The mixture A₂₀B₅ in a one-dimensional trap, with contact forces

20 bosons A of mass 1 and five bosons B of mass 1 move in ℝ, each with p²/2m + ½mx² (ħ = ω = 1). A pair at distance r has V = −0.2δ(r) for AA, V = 0.4δ(r) for AB and V = 0 for BB. E is the ground-state energy.

Bounds, including those on the pairs' levels, are rounded outwards (lower ones down, upper ones up); a tiny safety margin can shift even round values. The gap and percentages come from the printed numbers.

The total mass is 20 + 5 = 25. Post's identity makes H − 1/2 a sum of pair terms ½wp² + ½kr² + V, with k = mm′/25 and w = (m + m′)²/(25mm′). For gδ(r) the lowest level is η√(wk), where 2Γ(¾ − η/2)/Γ(¼ − η/2) = −γ and γ = g/(w³k)^¼.
pair | number | k | w | √(wk) | γ | η | level ≥
AA | 190 | 1/25 | 4/25 | 0.08000 | −1.76777 | −1.4914 | −0.1194
AB | 100 | 1/25 | 4/25 | 0.08000 | 3.536 | 1.2268 | 0.0981
BB | 10 | 1/25 | 4/25 | 0.08000 | 0 | 0.5000 | 0.0399
So E ≥ 0.5 − 190 × 0.1194 + 100 × 0.0981 + 10 × 0.0399 = −11.9770.

The internal kinetic energy of A₂₀ and B₅ can be reshared, since any normalized mix of pᵢ − P/N, pⱼ − P′/N′ and two species' relative momentum is conjugate to r, with P and P′ their total momenta. A share s from N bosons of total mass M gives like pairs w = 4s/M, and n unlike pairs √w = Σ√(s(N − 1)²/Mn) + √((M + M′)²/25MM′n). A gives 0.963 (was 4/5) to AA and 0.037 (was 1/5) to AB; B gives 0.946 (was 4/5) to AB and 0.054 (was 1/5) to BB (30 ms to optimize).
pair | w, rounded down | √(wk) | γ | η | level ≥
AA | 0.963 × 1/5 ≥ 0.19260 | 0.08777 | −1.53824 | −1.0943 | −0.0961
AB | [√(0.037 × 361/2000) + √(0.946 × 4/125) + √(1/400)]² ≥ 0.093458 | 0.06114 | 5.292 | 1.3060 | 0.0798
BB | 0.054 × 4/5 ≥ 0.043200 | 0.04157 | 0 | 0.5000 | 0.0207
Now E ≥ 0.5 − 190 × 0.0961 + 100 × 0.0798 + 10 × 0.0207 = −9.5720.

From above take exp(−½Σar²), with a = 0.15 for AA, 0.0034 for AB and 0.077 for BB. A pair has ⟨r²⟩ = (1/2)R and ⟨δ⟩ = 1/√(πR), where R is its resistance in a network of conductances a. Modes within A have stiffness 20 × 0.15 + 5 × 0.0034 = 3.017 and within B have stiffness 20 × 0.0034 + 5 × 0.077 = 0.453. Energies are rounded up.
pair | R | (1/4)a(1/m + 1/m′) | (1/4)kR | ⟨V⟩ | all such pairs
AA | 2/3.017 ≈ 0.6629 | 0.0750 | 0.0067 | −0.1385 | −10.7920
AB | (19/20)/3.017 + (4/5)/0.453 + 1/0.3400 ≈ 5.022 | 0.0017 | 0.0503 | 0.1008 | 15.2800
BB | 2/0.453 ≈ 4.415 | 0.0385 | 0.0442 | 0 | 0.8270
With the centre of mass, E ≤ 5.8150.

So −9.5720 ≤ E ≤ 5.8150. The gap 15.3870 is 42% of the trial state's Σ|⟨V⟩| = 36.4, and resharing closed 14% of Post's. Gaussians of the unrounded widths overshoot the reshared levels by totals of 7.0175 for AA, 7.5952 for AB and 0.2595 for BB, leaving 0.5148 for the trial state's extra kinetic energy and rounding. Attraction wins, as E is below the free 12.5. Without the trap this state has internal energy −1.430 or less, so some of the atoms bind by themselves.

Changing only AB gives:
V for AB | A's share to AB | Post | reshared | upper
−0.4δ(r) | 0.368 | −71.637 | −62.287 | −39.267
0.2δ(r) | 0.024 | −13.397 | −10.423 | 0.213
0.8δ(r) | 0.05 | −10.987 | −8.987 | 14.622